Sums of squares for a spin-½ chain with YIY, XZ and ZX terms

Each site n ∈ ℤ has a spin ½, with Pauli matrices Xₙ, Yₙ, Zₙ, and

H = Σₙ [YₙYₙ₊₂ − 2 (XₙZₙ₊₁ + ZₙXₙ₊₁)].

Bound the ground-state energy per site, e, by writing H as a constant plus squares.

Bounds are rounded outwards (lower ones down, upper ones up), but values after ≈ are rounded to the nearest. Gaps come from the printed numbers.

Term by term, e ≥ −5. Anticommuting terms do better, with a term shared among its translates where that helps: (−X₁Z₂ − X₂Z₃)² = 2 and (Y₁Y₃ − Z₁X₂ − Z₂X₃)² = 3, so e ≥ −√2 − √3 ≥ −3.147.

A square A†A has a nonnegative mean, and a Pauli string's lies in [−1, 1]. Write ≃ for equality once summed over translates.
A = 3 − 2X₁Z₂ − 2X₂Z₃ + Y₁Y₃ has A†A = 18 − 12X₁Z₂ − 12X₂Z₃ + 6Y₁Y₃ ≃ 18 − 24X₁Z₂ + 6Y₁Y₃.
B = 3 − 2Z₁X₂ − 2Z₂X₃ + Y₁Y₃ has B†B = 18 − 12Z₁X₂ − 12Z₂X₃ + 6Y₁Y₃ ≃ 18 − 24Z₁X₂ + 6Y₁Y₃.
The summand of H is then ≃ (1/12) A†A + (1/12) B†B − 3, so e ≥ −3.

A better choice:
C = 1 − Y₁Y₂ − Y₂Y₃ + Y₁Y₃ has C†C = 4 − 4Y₁Y₂ − 4Y₂Y₃ + 4Y₁Y₃ ≃ 4 − 8Y₁Y₂ + 4Y₁Y₃.
D = 5 − X₂Z₃ − 2Z₂X₃ − 2X₃Z₄ − Z₃X₄ − Z₁Z₃ + Y₃Y₅ has D†D = 37 + 2Z₁X₂ − 10X₂Z₃ + 4Y₂Y₃ − 20Z₂X₃ − 20X₃Z₄ + 4Y₃Y₄ − 10Z₃X₄ − 10Z₁Z₃ + 2X₂X₄ + 8Z₂Z₄ + 10Y₃Y₅ + 2Z₁X₄ ≃ 37 − 30X₁Z₂ + 8Y₁Y₂ − 28Z₁X₂ + 2X₁X₃ + 10Y₁Y₃ − 2Z₁Z₃ + 2Z₁X₄.
E = 6 − 3X₂Z₃ − 4Z₃X₄ − 4X₁X₃ + 2Z₁Z₃ + Y₃Y₅ has E†E = 82 − 12Z₁X₂ − 36X₂Z₃ − 48Z₃X₄ − 48X₁X₃ + 16Y₁Y₃ + 24Z₁Z₃ + 24X₂X₄ + 12Y₃Y₅ − 16Z₁X₄ ≃ 82 − 36X₁Z₂ − 60Z₁X₂ − 24X₁X₃ + 28Y₁Y₃ + 24Z₁Z₃ − 16Z₁X₄.
The summand of H is then ≃ (2/33) C†C + (2/33) D†D + (1/198) E†E − 287/99 + (1/99) Y₁Y₃ − (4/99) Z₁X₄, so e ≥ −287/99 − 1/99 − 4/99 = −292/99 ≈ −2.9495.

Matrix-product states of bond dimension χ give e ≤ −2.529 (χ = 2), −2.609 (χ = 4), −2.619 (χ = 8) and −2.621 (χ = 16 to 32). From its unrounded means, the best has ⟨C†C⟩ = 0.84, ⟨D†D⟩ = 2.9 and ⟨E†E⟩ = 12.9. With their weights these contribute 0.051 + 0.176 + 0.065 = 0.292 to its excess of about 0.328 over −292/99, and the leftover strings the rest. The best product state found has −2.000, which puts the correlation energy at about 0.621. Gaps to −2.621 below are fractions of that.

A semidefinite program finds the best squares built from all strings, of limited length, in a window of sites, with leftover terms of H bounded by their size:

most factors | most sites spanned | window | strings | e ≥ | gap | time
1 | 1 | 4 | 13 | −5 | 383% | 0.02 s
1 | 1 | 12 | 37 | −5 | 383% | 0.02 s
2 | 2 | 4 | 40 | −3.00001 | 61% | 0.02 s
2 | 2 | 10 | 112 | −2.737 | 19% | 0.06 s
2 | 3 | 6 | 100 | −2.757 | 22% | 0.06 s
3 | 3 | 4 | 112 | −3.00001 | 61% | 0.05 s
3 | 3 | 6 | 208 | −2.747 | 20% | 0.2 s
2 | 3 | 10 | 184 | −2.700 | 13% | 0.3 s
3 | 3 | 8 | 304 | −2.698 | 12% | 0.8 s
3 | 3 | 12 | 496 | −2.662 | 6.6% | 5 s
3 | 4 | 6 | 397 | −2.747 | 20% | 0.4 s
4 | 4 | 6 | 640 | −2.747 | 20% | 2 s

So −2.662 ≤ e ≤ −2.621. The lower bound comes from the row (3, 3, 12), by a separate certificate that is not printed. The row (2, 3, 10) falls from −2.700 to −2.753 when the squares may not use Yₙ anywhere, −2.728 without YₙYₙ₊₁, −2.727 without the identity, −2.727 without ZₙXₙ₊₁, −2.727 without XₙZₙ₊₁, −2.712 without ZₙZₙ₊₁, −2.712 without XₙXₙ₊₁ and −2.704 without Xₙ. Other strings, which it uses no more than these, were not tested.

uncertified mean | best row's optimum | trial state
YₙYₙ₊₂ | −0.170 | −0.150
XₙZₙ₊₁ | 0.623 | 0.618
ZₙXₙ₊₁ | 0.623 | 0.618
YₙYₙ₊₁ | 0.326 | 0.320
XₙXₙ₊₂ | 0.476 | 0.461
ZₙZₙ₊₂ | 0.476 | 0.461
ZₙXₙ₊₃ | 0.357 | 0.346